Is there a complete gap above band 3 of a simple cubic lattice with space group Pm3̄m?

An atom in the infinite continuum has H = −∇² + V with

V = 0.4 [cos(x + y) + cos(x − y) + cyclic] + 2.5 cos x cos y cos z.

Lengths are in units of a/2π and energies of (2πħ/a)²/2m, for a cube of side a. Reciprocal vectors G = (h, j, l) have integer entries, and |G|² = h² + j² + l². Bound Δ = min E₄(k) − max E₃(k), over the whole Brillouin zone of the primitive cell. “+ cyclic” adds the two images, under x → y → z → x, of all the terms before it in its sum.

Bounds are rounded outwards (lower ones down, upper ones up), and squared distances are rounded up. Percentages and bounds on Δ come from the printed numbers, unless marked “before rounding” or “by slope”.

Term by term V ≥ −(0.4×6 + 2.5×1) = −4.9, and subdividing the cell proves V ≥ v = −3.31. Treated as separate oscillators (uncertified), the wells give Δ ≈ 1.5.

well at (in units of π) | per primitive cell | V | curvatures κ | quanta √(2κ) | lowest level
(0, 0, 1) | 3 | −3.30 | 2.50, 2.50, 4.10 | 2.24, 2.24, 2.86 | 0.37
(1, 1, 1) | 1 | −0.10 | 0.900, 0.900, 0.900 | 1.34, 1.34, 1.34 | 1.91

Symmetry and time reversal leave 1/48 of the zone, a tetrahedron with corners Γ = (0, 0, 0), X = (1/2, 0, 0), M = (1/2, 1/2, 0) and R = (1/2, 1/2, 1/2), where |k|² ≤ 3/4. Plane waves up to a cutoff give upper bounds. On the rest H(k) ≥ d(G) = (|G| − |k|max)² − 3.31. If every d exceeds 0.9, subtracting Σ V|G⟩⟨G|V/(d − 0.9) over them (Schur) gives a lower matrix, whose levels below 0.9 are lower bounds at every k. Where a coarse search puts the edges, the two matrices give:

G² up to | waves | least d | E₃ at X | E₄ at M
3 | 27 | (√4 − 0.866)² − 3.31 ≈ −2.0 | ≤ 0.149, no lower bound | ≤ 0.633, no lower bound
6 | 81 | (√8 − 0.866)² − 3.31 ≈ 0.5 | ≤ −0.084, no lower bound | ≤ 0.557, no lower bound
10 | 147 | (√11 − 0.866)² − 3.31 ≈ 2.7 | [−0.126, −0.112] | [0.5235, 0.5314]
16 | 257 | (√17 − 0.866)² − 3.31 ≈ 7.3 | [−0.11670, −0.11577] | [0.52888, 0.52946]

With 257 waves, the symmetry points and corners show that Δ ≤ 0.53 + 0.117 = 0.647:

k | levels for V = 0 | lower bands, roughly | E₃ | E₄
Γ | 0, 1 (×6) | −0.53, −0.13 | [−0.131, −0.130] | [0.799, 0.801]
X | 1/4 (×2), 5/4 (×8) | −0.41, −0.32 | [−0.117, −0.115] | [0.785, 0.787]
M | 1/2 (×4) | −0.29, −0.29 | [−0.270, −0.268] | [0.528, 0.530]
R | 3/4 (×8) | −0.26, −0.26 | [−0.258, −0.255] | [0.645, 0.646]

In between, use that H(k) − |k|² is affine in k. Cut the domain into eight cells and freeze the three lowest states of each centre. Their top Ritz value is at least E₃ and convex in k, so the corners prove E₃ ≤ −0.031:

corners (worst 6 cells) | top Ritz value there
(1/4, 1/4, 1/4), X, (1/2, 1/4, 0), (1/2, 1/4, 1/4) | −0.127, −0.031, −0.128, −0.166
(1/4, 0, 0), X, (1/4, 1/4, 0), (1/4, 1/4, 1/4) | −0.084, −0.040, −0.131, −0.127
Γ, (1/4, 0, 0), (1/4, 1/4, 0), (1/4, 1/4, 1/4) | −0.041, −0.082, −0.127, −0.130
(1/4, 1/4, 0), X, (1/2, 1/4, 0), (3/8, 1/8, 1/8) | −0.126, −0.059, −0.140, −0.125
(1/4, 1/4, 0), (1/2, 1/4, 0), M, (1/4, 1/4, 1/4) | −0.133, −0.138, −0.195, −0.113
(1/4, 1/4, 1/4), (1/2, 1/4, 0), M, (1/2, 1/4, 1/4) | −0.116, −0.139, −0.195, −0.155

For E₄, cut the domain afresh, and in each cell add to the lower matrix a large multiple of the projector on the centre's three lowest states. That has rank three, so the least eigenvalue μ is still at most E₄. For any point c, μ − |k − c|² is concave in k, so its least value at the corners bounds the whole cell. With rounded entries this gives E₄ ≥ 0.486:

corners (worst 6 cells) | μ there | c | squared distance to c | least difference
(1/4, 1/4, 1/4), (1/2, 1/4, 0), M, (1/2, 1/4, 1/4) | 0.621, 0.628, 0.491, 0.638 | (0.46, 0.46, 0.04) | 0.133, 0.048, 0.005, 0.090 | 0.486
(1/4, 1/4, 0), (1/2, 1/4, 0), M, (3/8, 3/8, 1/8) | 0.670, 0.618, 0.496, 0.589 | M | 0.125, 0.063, 0, 0.047 | 0.496
(1/4, 1/4, 1/4), (1/2, 1/4, 1/4), M, (1/2, 1/2, 1/4) | 0.626, 0.634, 0.508, 0.553 | (0.45, 0.45, 0.05) | 0.120, 0.083, 0.008, 0.045 | 0.500
(1/4, 1/4, 1/4), (1/2, 1/4, 1/4), (1/2, 1/2, 1/4), R | 0.628, 0.623, 0.555, 0.583 | (0.45, 0.45, 0.32) | 0.085, 0.048, 0.010, 0.038 | 0.543
(1/4, 1/4, 0), (1/2, 1/4, 0), (3/8, 3/8, 1/8), (1/4, 1/4, 1/4) | 0.679, 0.612, 0.584, 0.631 | (0.39, 0.34, 0.11) | 0.040, 0.033, 0.002, 0.048 | 0.579
(1/4, 1/4, 0), X, (1/2, 1/4, 0), (1/4, 1/4, 1/4) | 0.661, 0.772, 0.624, 0.618 | (0.37, 0.25, 0.13) | 0.032, 0.097, 0.034, 0.029 | 0.589

Conversely, E₃ ≥ −0.1167 at X and E₄ ≤ 0.52946 at M, so Δ ≤ 0.64616. The slack is the distance to that, as a share of its size. Now bisect the worst cell repeatedly, each half keeping its parent's bound if that is better. Here the corner values and distances aren't rounded. For comparison, the last column uses only that √(E + 3.31) has slope at most 1 in k, with at least as many cells.

cells | max E₃ ≤ | min E₄ ≥ | Δ ≥ | slack | time | Δ ≥, by slope
1 + 1 | 0.135 | 0.345 | 0.210 | 68% | 55 ms | −2.692
8 + 8 | −0.031 | 0.486 | 0.517 | 20% | 0.5 s | −1.032
40 + 40 | −0.106 | 0.528 | 0.634 | 1.9% | 2.7 s | −0.311
200 + 40 | −0.1157 | 0.5285 | 0.6442 | 0.30% | 5.4 s | 0.143

So 0.6442 ≤ Δ ≤ 0.64616, and the gap is complete. Before rounding, the cutoff's uncertainty in the two levels behind the upper bound makes up 83% of this interval. Discarding the cells whose bounds rule them out puts the minimum within 0.063 of M, up to symmetry. The oscillator estimate is about 2.3 times the gap.

The same proof at other depths gives:

V scaled by | max E₃ | min E₄ | Δ
0.25 | [0.970, 0.971] | [0.541, 0.542] | [−0.430, −0.428]
0.5 | [0.646, 0.648] | [0.564, 0.565] | [−0.084, −0.081]
0.75 | [0.282, 0.284] | [0.560, 0.563] | [0.276, 0.281]
1 | [−0.1167, −0.1157] | [0.5285, 0.52946] | [0.6442, 0.64616]

The gap opens between 0.5 and 0.75 times this depth.